A particle in a convex heptagon

The vertices are A(0, 0), B(7, 0), C(7, 2), D(4, 5), E(2, 6), F(1, 5) and G(0, 1). Bound the lowest eigenvalue λ of the continuum −∇² with hard walls.

Bounds are rounded outwards (lower ones down, upper ones up), and mean energies are rounded up. Gaps and errors come from the printed bounds.

Each side has a linear function d that vanishes on it, and a point's distance from it is d/|∇d|.

side | function | length | value at (3, 3) | length/distance
AB | d₁ = y | 7 | 3 | 7/3
BC | d₂ = 7 − x | 2 | 4 | 1/2
CD | d₃ = 9 − x − y | 3√2 | 3 | 2
DE | d₄ = 14 − x − 2y | √5 | 5 | 1
EF | d₅ = x + 4 − y | √2 | 4 | 1/2
FG | d₆ = 4x + 1 − y | √17 | 10 | 17/10
GA | d₇ = x | 1 | 3 | 1/3

The area is S = 30, the perimeter P = 22.016, and the last column adds up to Q = 8.3667. As 5d₁ + 4d₃ + d₆ = 37, the inradius is R ≤ 37/(5 + 4√2 + √17) ≤ 2.504. With j = 2.4048255… the first zero of J₀, the classical inequalities for convex regions give:

name | inequality | bound
Hersch | λ ≥ (π/2R)² | 0.3935
Makai | λ ≥ (πP/4S)² | 0.3322
Faber–Krahn | λ ≥ πj²/S | 0.6056
Pólya–Szegő | λ ≤ j²Q/2S | 0.8065
Pólya | λ ≤ (πP/2S)² | 1.329

Next, |∇ψ|² = (∂yψ)² + (∂xψ)². The longest chords in these directions are 6×(0, 1) (between E and (2, 0)) and 7×(1, 0) (between G and (7, 1)). On a chord t×v, the squared derivative along v costs at least π²/t², so λ ≥ π²(1/36 + 1/49) ≥ 0.4755.

Barta's bound is the infimum of −∇²φ/φ for a positive φ. With φ = d₁ d₂^0.7 d₃^0.4 d₄^0.6 d₅^0.4 d₆^0.6 d₇^0.4 that ratio is

0.21/d₂² + 0.48/d₃² + 1.2/d₄² + 0.48/d₅² + 4.08/d₆² + 0.24/d₇² + 0.8/(d₁d₃) + 2.4/(d₁d₄) + 0.8/(d₁d₅) + 1.2/(d₁d₆) − 0.56/(d₂d₃) − 0.84/(d₂d₄) + 0.56/(d₂d₅) + 3.36/(d₂d₆) + 0.56/(d₂d₇) − 1.44/(d₃d₄) + 1.44/(d₃d₆) + 0.32/(d₃d₇) − 0.48/(d₄d₅) + 1.44/(d₄d₆) + 0.48/(d₄d₇) − 2.4/(d₅d₆) − 0.32/(d₅d₇) − 1.92/(d₆d₇).

Exact Bernstein coefficients on 17 triangles show it to be at least 0.515. At (3, 2.8), where d = (2.8, 4, 3.2, 5.4, 4.2, 10.2, 3), it is 0.5166. This bound is below Faber–Krahn's.

Crouzeix–Raviart elements prove λ₂ ≥ 1.49, so Temple's bound is mean − variance/(1.49 − mean). The trial states are d₁d₂d₃d₄d₅d₆d₇ times a polynomial. The mean energy and variance below belong to the polynomial that is best for Temple, and Rayleigh's upper bound has its own.

degree | terms | mean | variance | Temple | Rayleigh | gap/Rayleigh | time
0 | 1 | 1.060 | 1.16 | no bound | 1.060 | – | 7 ms
1 | 3 | 0.8200 | 0.2817 | 0.3995 | 0.7964 | 50% | 8 ms
2 | 6 | 0.8045 | 0.27462 | 0.4038 | 0.7495 | 46% | 10 ms
4 | 15 | 0.8379 | 0.2215 | 0.4982 | 0.7176 | 31% | 20 ms
6 | 28 | 0.8608 | 0.184 | 0.5683 | 0.7083 | 20% | 30 ms
8 | 45 | 0.8618 | 0.16257 | 0.6030 | 0.7054 | 15% | 50 ms

Lehmann–Goerisch with 856 quintic finite-element functions gives 0.7033583 ≤ λ ≤ 0.7033587. Measured from the latter, Temple's error at degree 8 is about 49 times Rayleigh's. At G, with 166.0°, ψ grows as r^1.08, but these polynomials as r².